Choosing N-representability conditions beyond P, Q and G: 10 electrons in 8 orbitals of the molecule CC1C=NN1 with its C2–N5 bond stretched to 2.30 Å

The molecule C₃H₆N₂ (SMILES CC1C=NN1, with its heavy atoms numbered from the left), with its C2–N5 bond stretched from 1.48 to 2.30 Å. Bond lengths in Å: C2–C3 1.33; N4–N5 1.25; N5–H11 1.03. We keep 10 electrons in 8 localized RHF/6-31G orbitals, and freeze the other 28. Filled in the mean field: 1 = σ(N5–H11), 2 = sp(N5), 3 = sp(N4), 4 = π(N4–N5), 5 = π(C2–C3). Empty: 6 = π*(N4–N5), 7 = π*(C2–C3), 8 = σ*(N5–H11).

H = Σ h_pq E_pq + ½ Σ (pq|rs)(E_pq E_rs − δ_qr E_ps), where E_pq = a_p†a_q + b_p†b_q, and a and b annihilate up and down electrons. Our bounds are for this finite model, defined by these rounded integrals, with h_pq = h_qp, (pq|rs) = (qp|rs) = (rs|pq) and all others zero. Repulsion integrals under 15 were replaced by their mean field. All energies are in millihartree.
h11 = −4443, h22 = −4362, h33 = −3932, h44 = −4168, h55 = −2794, h66 = −3935, h77 = −2398, h88 = −3351, h12 = −189, h13 = −36, h14 = 10, h15 = 3, h18 = −643, h23 = 73, h24 = 2, h25 = −39, h27 = 58, h34 = −10, h35 = 26, h37 = 37, h38 = 20, h45 = −152, h46 = 190, h47 = −210, h56 = −294, h57 = 154, h67 = 122, h68 = 1, h78 = 7
(11|11) = 762, (11|22) = 513, (11|33) = 301, (11|44) = 443, (11|55) = 198, (11|66) = 435, (11|77) = 195, (11|88) = 678, (22|22) = 789, (22|33) = 284, (22|44) = 477, (22|55) = 249, (22|66) = 476, (22|77) = 250, (22|88) = 494, (33|33) = 785, (33|44) = 447, (33|55) = 263, (33|66) = 514, (33|77) = 246, (33|88) = 284, (44|44) = 508, (44|55) = 264, (44|66) = 521, (44|77) = 253, (44|88) = 412, (55|55) = 443, (55|66) = 281, (55|77) = 451, (55|88) = 194, (66|66) = 564, (66|77) = 267, (66|88) = 407, (77|77) = 496, (77|88) = 192, (88|88) = 662
(12|12) = 27, (14|14) = 25, (16|16) = 24, (18|18) = 176, (24|24) = 41, (26|26) = 43, (28|28) = 35, (34|34) = 32, (36|36) = 50, (46|46) = 168, (56|56) = 22, (57|57) = 130
(11|12) = 23, (11|13) = −16, (11|18) = 54, (11|27) = −16, (11|28) = 42, (11|46) = −129, (11|47) = 40, (11|56) = 41, (11|67) = −29, (22|12) = 20, (22|18) = 149, (22|27) = −26, (22|28) = −27, (22|45) = −16, (22|46) = −158, (22|47) = 38, (22|56) = 37, (22|67) = −34, (33|18) = 32, (33|37) = −37, (33|38) = −20, (33|45) = 47, (33|46) = 158, (33|47) = 21, (33|56) = 55, (33|57) = −44, (33|67) = 18, (44|18) = 97, (44|45) = 16, (44|46) = −15, (44|47) = 35, (44|56) = 50, (44|57) = −24, (55|18) = 29, (55|28) = −19, (55|46) = 28, (55|47) = −21, (55|56) = −38, (55|57) = −20, (55|67) = 21, (66|18) = 102, (66|37) = −16, (66|45) = 24, (66|46) = 22, (66|47) = 34, (66|56) = 55, (66|57) = −36, (77|18) = 30, (77|28) = −19, (77|46) = 19, (77|47) = −29, (77|56) = −41, (77|57) = 25, (88|18) = 16, (88|27) = −15, (88|28) = 32, (88|46) = −116, (88|47) = 36, (88|56) = 37, (88|67) = −26
(12|18) = 19, (12|28) = 24, (12|46) = −17, (14|16) = −24, (14|24) = 16, (14|26) = −17, (14|68) = −16, (16|24) = −17, (16|26) = 18, (16|68) = 16, (18|28) = −15, (18|46) = −54, (24|26) = −41, (34|36) = 39, (45|46) = 33, (45|57) = −19, (46|57) = −16, (46|67) = 27, (57|67) = −27

How cheaply can we bound the energy E of the lowest singlet to within 0.7? The variational 2-RDM (two-electron reduced density matrix) lower bound, or bootstrap, is a semidefinite program. Its unknowns are the one- and two-body moments (expectation values), and it minimizes ⟨H⟩ under conditions that the true state meets. The moments that it finds, the minimizer, need not be those of any state. They can be taken real, and averaged over spin rotations. We start with the sum rules ⟨N⟩ = 10, ⟨E_pq N⟩ = 10⟨E_pq⟩ and ⟨S²⟩ = 0, and with ⟨O†O⟩ ≥ 0 for every O that removes two electrons (the P condition), adds two (Q) or moves one (G). At each step we try further conditions, going on to larger ones, up to a limit, if none gains much. We shortlist them by their results, and from that list keep the cheapest that meets the target, or else the cheapest that gains at least nine tenths as much as the best.

For orbital 1, say, α1 = a1†a1, β1 = b1†b1, α1′ = 1 − α1, n1 = E11, m1 = 2 − n1, and d1 projects on double occupation. A configuration lists the number of electrons in each orbital. The upper bound comes from a truncated configuration-interaction (CI) trial state, here multireference CISD (up to two electrons moved from 22222000, 22202200 or 22220020), at −22693.59. Its main configurations, with their weights rounded down, are 22222000 90.4%, 22202200 4.1%, 22220020 3.0%, 02222002 0.83%, 12212101 0.23%, 22221100 0.17%. We build several such states with the help of full CI, which is affordable here, and pick one with a small error. Full CI also guides the search, by showing how much is left to gain. Numbers are computed in floating point unless they are called proved. Proved bounds are rounded outwards. Unproved energies and gains can be off by 1 in their last digit, as we round them so that they add up. Working uses the printed numbers, an expectation value given without working uses the unrounded moments, and a 0 may be a small number rounded.

Step 1. P, Q and G give −22698.99, which leaves a gap of 5.40. We show a few of the moments, rounded, in units of 10⁻⁴. We mostly pick ones that differ a lot from the trial state's, or that a test below depends on.
moment | meaning | trial state | minimizer
m1n8 | holes in σ(N5–H11) times electrons in σ*(N5–H11) | 407 | 467
m5n8 | holes in π(C2–C3) times electrons in σ*(N5–H11) | 14 | 263
n6n7 | electrons in π*(N4–N5) times electrons in π*(C2–C3) | 76 | 341
n7n8 | electrons in π*(C2–C3) times electrons in σ*(N5–H11) | 14 | 270
E21² | a pair from σ(N5–H11) to sp(N5) | 46 | 87
E65² | a pair from π(C2–C3) to π*(N4–N5) | −242 | −810
E61E84 | electrons from σ(N5–H11) to π*(N4–N5) and from π(N4–N5) to σ*(N5–H11) | −333 | 36
Against the trial state, the minimizer changes the terms of H that move no electrons by +11.7. Among the others, it saves most on moving two electrons from σ(N5–H11) and π(N4–N5) to π*(N4–N5) and σ*(N5–H11) (−1.9), then a pair from σ(N5–H11) to σ*(N5–H11) (−1.6), then a pair from π(C2–C3) to π*(N4–N5) (−1.3).
With K = n6 + n7 + n8 electrons excited, ⟨K(K − 1)⟩/⟨K⟩ would be 1 for double excitations alone. It is 1.08 in the trial state and 1.72 in the minimizer, whose excitations come in larger bunches.

Erdahl's T1 condition is ⟨O†O + OO†⟩ ≥ 0 for any sum O of products of three annihilators. The three-body terms cancel. T2 is like T1, but for products of a creator followed by two annihilators. The negative eigenvalues of the whole T1 matrix, over spin orbitals, add up to −1332 in those units, with most weight on products of the orbitals 457 (11%), 168 (7%), 456 (6%) and 148 (5%). Those of T2 add up to −8545, led by 6†57 (3%), 6†46 (2%), 5†57 (2%) and 4†18 (2%).

To find the numbered tests, we scan thousands of simple inequalities at the minimizer, and pick a few that it breaks, favouring short ones with a large estimated gain.

(1) This tests the amplitude for moving a pair from π(C2–C3) to π*(N4–N5) with the T2 operators u = b6†a5a7, v = b5†a5a7 and w = b5†a6a7, writing (u,v) for ⟨u†v + vu†⟩.
(u,u) = ⟨α5β6′α7 + α5′β6α7′⟩ = ⟨α7 + α5′β6 − α5′α7 − β6α7⟩ = 380 + 81 − 359 − 91 = 11
(v,v) = ⟨α5β5′α7 + α5′β5α7′⟩ = ⟨α5′ − α5′β5′ − α5′α7 + β5′α7⟩ = 375 − 357 − 359 + 351 = 10
(w,w) = ⟨β5′α6α7 + β5α6′α7′⟩ = ⟨1 − β5′ − α6 − α7 + β5′α6 + β5′α7 + α6α7⟩ = 10000 − 375 − 557 − 380 + 81 + 351 + 79 = 9199
(u,v) = ⟨b6†b5α5′ − b6†b5α7⟩ = 8 − 20 = −12
(u,w) = ⟨−a6†b6†b5a5⟩ = 405
(v,w) = ⟨−a6†a5 + a6†a5β5′ + a6†a5α7⟩ = −(−240) + 8 + 8 = 256
For O = 14u + 12v − w, (O,O) = 196(11) + 144(10) + 9199 + 336(−12) − 28(405) − 24(256) = −8721, which is impossible. The trial state gives 3380.

(2) This tests the amplitude for moving a pair from σ(N5–H11) to sp(N5) with the T1 operators u = a1b1a8 and v = a2b2a8.
(u,u) = ⟨α1β1α8 + α1′β1′α8′⟩ = ⟨α8 + α1′β1′ − α1′α8 − β1′α8⟩ = 136 + 106 − 124 − 110 = 8
(v,v) = ⟨α2β2α8 + α2′β2′α8′⟩ = ⟨α8 + α2′β2′ − α2′α8 − β2′α8⟩ = 136 + 28 − 24 − 26 = 114
(u,v) = ⟨a2†b2†b1a1⟩ = 43
For O = 3u − v, (O,O) = 9(8) + 114 − 6(43) = −72, which is impossible. The trial state gives 26.

T2′ extends T2 by letting each of its two squares add its own single annihilators, on any of the same orbitals, to O. Braces limit O to some orbitals. Three sets in braces give the orbitals for each of O's three factors. Doublet or quartet limits O to that spin. Occupation probabilities are only the diagonal of a density matrix: each pattern of up and down electrons on the orbitals gets a nonnegative probability. Three-positivity is ⟨O†O⟩ ≥ 0 for every O with terms of degree one and three, with the three-body moments as new unknowns.
A condition's cost is its number of Lagrange multipliers: one for an equation or inequality, and r(r + 1)/2 for each spin block with r rows, which makes 6304 for P, Q and G. Its least eigenvalue is that of its matrix at the current minimizer, in the moments' units, with a row for each distinct product of operators. Its gain is the rise in the bound when we add it and solve again. Higher moments are chosen to make the least eigenvalue as large as possible, even where kept conditions share them.
To search for good orbitals for a type of condition, we estimate the gains of many choices, solve with up to three of the most promising, and list the best. Other candidates may just take the orbitals of a numbered test. In all we solve with 14 conditions, and list 8.
condition | cost | least eigenvalue | gain
occupation probabilities of {1,2,8} | 36 | −0.11 | 0.01
T1 on {1,2,8} | 37 | −8.6 | 0.24
T1 on {4,5,6,7} | 220 | −47 | 0.96
T2 on {5,6,7} | 423 | −45 | 0.54
T1 on {5,6}{4,5,7}{4,6,7,8} | 480 | −45 | 0.91
T2′ on {4,5,6}†{5,7}{6,7} | 480 | −46 | 0.65
three-positivity on {5,6,7} | 1094 | −30 | 0.84
quartet T2 on {3,4,5,6,7} | 1275 | −57 | 1.56
We keep quartet T2 on {3,4,5,6,7}, and the gap falls to 3.84.

Step 2. The unit is now 10⁻⁵.
moment | meaning | trial state | minimizer
m1n8 | holes in σ(N5–H11) times electrons in σ*(N5–H11) | 4072 | 4658
m2n8 | holes in sp(N5) times electrons in σ*(N5–H11) | 372 | 902
m5n8 | holes in π(C2–C3) times electrons in σ*(N5–H11) | 139 | 2083
n7n8 | electrons in π*(C2–C3) times electrons in σ*(N5–H11) | 138 | 1931
E61E84 | electrons from σ(N5–H11) to π*(N4–N5) and from π(N4–N5) to σ*(N5–H11) | −3325 | 90
⟨K(K − 1)⟩/⟨K⟩ is 1.50, against 1.08 in the trial state.

The negative eigenvalues of T1 add up to −9258, led by 148 (9%), 168 (8%), 578 (7%) and 457 (6%). Those of T2 add up to −57027, led by 6†18 (3%), 4†18 (3%), 8†18 (2%) and 8†68 (2%).

(3) X = α1′ + α2′ − α8 takes integer values, so X(X − 1) ≥ 0.
⟨½X(X − 1)⟩ = ⟨α8 + α1′α2′ − α1′α8 − α2′α8⟩ = 1334 + 84 − 1230 − 214 = −26, which is impossible. The trial state gives 4.4. Mixing in 26/30.4 ≈ 86% of the trial state would repair it, so alone it can close at most that much of the gap.

(4) This tests the amplitude for moving a pair from σ(N5–H11) to sp(N5) with the T1 operators u = a1b1a8, v = a2b2a8 and w = a4b4a8.
(u,u) = ⟨α1β1α8 + α1′β1′α8′⟩ = ⟨α8 + α1′β1′ − α1′α8 − β1′α8⟩ = 1334 + 1065 − 1230 − 1099 = 70
(v,v) = ⟨α2β2α8 + α2′β2′α8′⟩ = ⟨α8 + α2′β2′ − α2′α8 − β2′α8⟩ = 1334 + 255 − 214 − 238 = 1137
(w,w) = ⟨α4β4α8 + α4′β4′α8′⟩ = ⟨α8 + α4′β4′ − α4′α8 − β4′α8⟩ = 1334 + 4594 − 356 − 400 = 5172
(u,v) = ⟨a2†b2†b1a1⟩ = 419
(u,w) = ⟨a4†b4†b1a1⟩ = 470
(v,w) = ⟨a4†b4†b2a2⟩ = 778
For O = 20u − 6v − w, (O,O) = 400(70) + 36(1137) + 5172 − 240(419) − 40(470) + 12(778) = −35920, which is impossible. The trial state gives 12782.

We solve with 13 conditions, and list 9.
condition | cost | least eigenvalue | gain
(3) alone | 1 | – | 0.03
T1 on {8}{1,2,4}{1,2,4} | 51 | −93 | 0.21
T1 on {4,5,6,7} | 220 | −63 | 0.08
T1 on {1,2,6,8} | 220 | −108 | 0.34
T1 on {1,2,4,8} | 220 | −96 | 0.35
T1 on {6,8}{1,2,6}{1,2,3,4,8} | 925 | −231 | 0.48
three-positivity on {1,2,8} | 1094 | −80 | 0.71
T2′ on {1,4,6,8}†{1,8}{1,4,6} | 1588 | −448 | 0.56
quartet T1 | 1596 | −152 | 0.20
The last addition has cut the gain of T1 on {4,5,6,7} from 0.96 to 0.08. We keep three-positivity on {1,2,8}, and the gap falls to 3.13.

Step 3. The unit is now 10⁻⁴.
moment | meaning | trial state | minimizer
d8 | σ*(N5–H11) doubly occupied | 105 | 119
m5n8 | holes in π(C2–C3) times electrons in σ*(N5–H11) | 14 | 195
n6n8 | electrons in π*(N4–N5) times electrons in σ*(N5–H11) | 46 | 250
E81² | a pair from σ(N5–H11) to σ*(N5–H11) | −1885 | −1962
E61E84 | electrons from σ(N5–H11) to π*(N4–N5) and from π(N4–N5) to σ*(N5–H11) | −333 | 12
⟨K(K − 1)⟩/⟨K⟩ is 1.50, against 1.08 in the trial state.

The negative eigenvalues of T1 add up to −1035, led by 168 (8%), 457 (7%), 148 (7%) and 578 (5%). Those of T2 add up to −5855, led by 6†18 (3%), 6†57 (2%), 7†18 (2%) and 6†46 (2%).

(5) This tests the amplitude for moving two electrons from σ(N5–H11) and π*(N4–N5) to π(N4–N5) and σ*(N5–H11) with the T2 operators u = b8†a4a8, v = b6†a1a8, w = b8†a6a8 and x = b8†a1a6.
(u,u) = ⟨α4α8β8′ + α4′α8′β8⟩ = ⟨α8 − α4′α8 + α4′β8 − α8β8⟩ = 136 − 43 + 46 − 119 = 20
(v,v) = ⟨α1β6′α8 + α1′β6α8′⟩ = ⟨α8 + α1′β6 − α1′α8 − β6α8⟩ = 136 + 56 − 121 − 68 = 3
(w,w) = ⟨α6α8β8′ + α6′α8′β8⟩ = ⟨β8 + α6α8 − α6β8 − α8β8⟩ = 136 + 57 − 68 − 119 = 6
(x,x) = ⟨α1α6β8′ + α1′α6′β8⟩ = ⟨α6 − α1′α6 + α1′β8 − α6β8⟩ = 539 − 47 + 107 − 68 = 531
(u,v) = ⟨−a1†b8†b6a4⟩ = −13
(u,w) = ⟨a6†a4α8 − a6†a4β8⟩ = 4 − (−2) = 6
(u,x) = ⟨a4†a8†a6a1⟩ = 115
(v,w) = ⟨−a6†b6†b8a1⟩ = 12
(v,x) = ⟨−a8†b8†b6a6⟩ = 4
(w,x) = ⟨−a8†a1α6 + a8†a1β8⟩ = −0 + 6 = 6
For O = 5u + 4v − 3w − x, (O,O) = 25(20) + 16(3) + 9(6) + 531 + 40(−13) − 30(6) − 10(115) − 24(12) − 8(4) + 6(6) = −1001, which is impossible. The trial state gives 390. So alone it can close at most 1001/1391 ≈ 72% of the gap.

We can ask that a few orbitals have a positive reduced density matrix, with only the electron numbers and spins that the other orbitals can complete. Its higher moments are new unknowns, shared with any other condition on those orbitals. A density matrix has a row for each allowed state.
We solve with 28 conditions, and list 12. From a long list like this one we also drop some at random, but never the best of all.
condition | cost | least eigenvalue | gain
(5) alone | 1 | – | 0.13
occupation probabilities of {1,6,8} | 36 | 0.19 | 0.00
quartet T1 on {1,2,4,6,7,8} | 210 | −10 | 0.07
density matrix of {1,4,6,8} | 902 | −1.1 | 0.49
density matrix of {1,2,6,8} | 902 | −0.75 | 0.53
T2′ on {1,4,6,8}†{1,8}{1,4,6} | 1588 | −51 | 0.39
quartet T1 | 1596 | −20 | 0.15
T2 on {1,4,6,8}†{1,6,8}{1,4,6,8} | 2130 | −45 | 0.40
T1 on {1,2,4,6,7,8} | 2695 | −35 | 0.39
quartet T2 on {1,2,3,4,6,8} | 4095 | −32 | 0.56
quartet T2 on {1,2,3,4,6}†{1,4,5,6,7,8}{2,4,5,6,7,8} | 5565 | −34 | 0.53
T1 on {1,2,3,4,6,7,8} | 6958 | −38 | 0.67
We keep T1 on {1,2,3,4,6,7,8}, and the gap falls to 2.46.

Step 4.
moment | meaning | trial state | minimizer
d8 | σ*(N5–H11) doubly occupied | 105 | 116
m5n8 | holes in π(C2–C3) times electrons in σ*(N5–H11) | 14 | 218
n7n8 | electrons in π*(C2–C3) times electrons in σ*(N5–H11) | 14 | 213
E41E86 | electrons from σ(N5–H11) to π(N4–N5) and from π*(N4–N5) to σ*(N5–H11) | 193 | 301
E61E84 | electrons from σ(N5–H11) to π*(N4–N5) and from π(N4–N5) to σ*(N5–H11) | −333 | −124
Against the trial state, the minimizer changes the terms of H that move no electrons by +6.68. Among the others, it saves most on moving two electrons from σ(N5–H11) and π(N4–N5) to π*(N4–N5) and σ*(N5–H11) (−1.33), then a pair from σ(N5–H11) to σ*(N5–H11) (−0.96), then an electron from π*(N4–N5) to π*(C2–C3) (−0.71).
⟨K(K − 1)⟩/⟨K⟩ is 1.46, against 1.08 in the trial state.

The negative eigenvalues of T1 add up to −417, led by 578 (12%), 457 (9%), 567 (8%) and 168 (7%). Those of T2 add up to −3347, led by 6†57 (2%), 8†18 (2%), 1†18 (2%) and 1†57 (2%).

(6) This tests the amplitude for moving two electrons from σ(N5–H11) and π*(N4–N5) to π(N4–N5) and σ*(N5–H11) with the T2 operators u = b8†a1a8, v = b6†a6a8 and w = b6†a4a8.
(u,u) = ⟨α1α8β8′ + α1′α8′β8⟩ = ⟨α8 − α1′α8 + α1′β8 − α8β8⟩ = 133 − 117 + 103 − 116 = 3
(v,v) = ⟨α6β6′α8 + α6′β6α8′⟩ = ⟨β6 − α6β6 + α6α8 − β6α8⟩ = 533 − 499 + 39 − 48 = 25
(w,w) = ⟨α4β6′α8 + α4′β6α8′⟩ = ⟨α8 + α4′β6 − α4′α8 − β6α8⟩ = 133 + 458 − 27 − 48 = 516
(u,v) = ⟨−a6†b8†b6a1⟩ = 1
(u,w) = ⟨−a4†b8†b6a1⟩ = −45
(v,w) = ⟨−a6†a4β6 + a6†a4α8⟩ = −(−45) + 3 = 48
For O = 10u − 2v + w, (O,O) = 100(3) + 4(25) + 516 − 40(1) + 20(−45) − 4(48) = −216, which is impossible. The trial state gives 298.

We solve with 14 conditions, and list 11.
condition | cost | least eigenvalue | gain
occupation probabilities of {1,4,8} | 36 | 0.14 | 0.00
density matrix of {1,4,6,8} | 902 | −0.33 | 0.18
quartet T1 | 1596 | −11 | 0.03
density matrices of {1,4,6,8} and {4,5,6,7} | 1804 | −0.34 | 0.40
T2 on {1,4,6,8} | 2380 | −9.9 | 0.09
quartet T2 on {1,2,3,4,6,8} | 4095 | −8.6 | 0.20
T1 on {1,2,3,4,5,6,7} | 6958 | −11 | 0.25
T2′ on {1,2,4,6,8} | 10455 | −20 | 0.43
quartet T2 on {1,2,3,4,5,6,8}†{1,2,4,7}{2,3,4,5,6,7,8} | 11935 | −14 | 0.34
all of T1 | 15792 | −19 | 0.38
quartet T2 | 25200 | −21 | 0.71
We keep quartet T2, and the gap falls to 1.75.

Step 5.
moment | meaning | trial state | minimizer
m1m5 | holes in σ(N5–H11) times holes in π(C2–C3) | 13 | 153
m5n8 | holes in π(C2–C3) times electrons in σ*(N5–H11) | 14 | 167
n7n8 | electrons in π*(C2–C3) times electrons in σ*(N5–H11) | 14 | 156
E81² | a pair from σ(N5–H11) to σ*(N5–H11) | −1885 | −1930
E81E64 | electrons from σ(N5–H11) to σ*(N5–H11) and from π(N4–N5) to π*(N4–N5) | 959 | 1062
⟨K(K − 1)⟩/⟨K⟩ is 1.32, against 1.08 in the trial state.

The negative eigenvalues of T1 add up to −38, led by 567 (15%), 457 (11%), 557 (11%) and 577 (11%). Those of T2 add up to −477, led by 8†18 (6%), 5†57 (6%), 7†57 (5%) and 6†46 (5%).

condition | cost | least eigenvalue | gain
quartet T1 | 1596 | −0.96 | 0.01
T2′ on {1,2,4,6,8} | 10455 | −6.0 | 0.16
all of T1 | 15792 | −4.9 | 0.18
three-positivity on {3,4,5,6,7} | 21330 | −7.9 | 0.34
We keep three-positivity on {3,4,5,6,7}, and the gap falls to 1.41.

In one more step we solve with 2 conditions, but the one that we would keep narrows the gap by only 4%. We stop without it.

These five additions cost 55857, and fall short of the target. Leaving out each addition in turn would lose 0.00, 0.00, 0.04, 0.63 and 0.34. For comparison, P, Q and G would leave 2.52 with all of T1 at a cost of 15792, or 0.51 with all of T2′ at a cost of 164856.

For the conditions that we kept, the Lagrange multipliers write H as a constant plus terms with nonnegative expectation values (a sum-of-squares certificate, too long to print). Rounding them and the trial state, checking in exact arithmetic and rounding the result outwards proves −22695.01 ≤ E ≤ −22693.59.
Evaluating the certificate in the trial state shows where the remaining gap is, rounded so as to add up: 0.04 in P, 0.13 in Q, 0.62 in G, 0.02 in three-positivity on {1,2,8}, 0.08 in T1 on {1,2,3,4,6,7,8}, 0.33 in quartet T2 and 0.19 in three-positivity on {3,4,5,6,7}. The other condition has under 0.01. Full CI gives −22693.98, so 0.39 of the gap is the trial state's own error.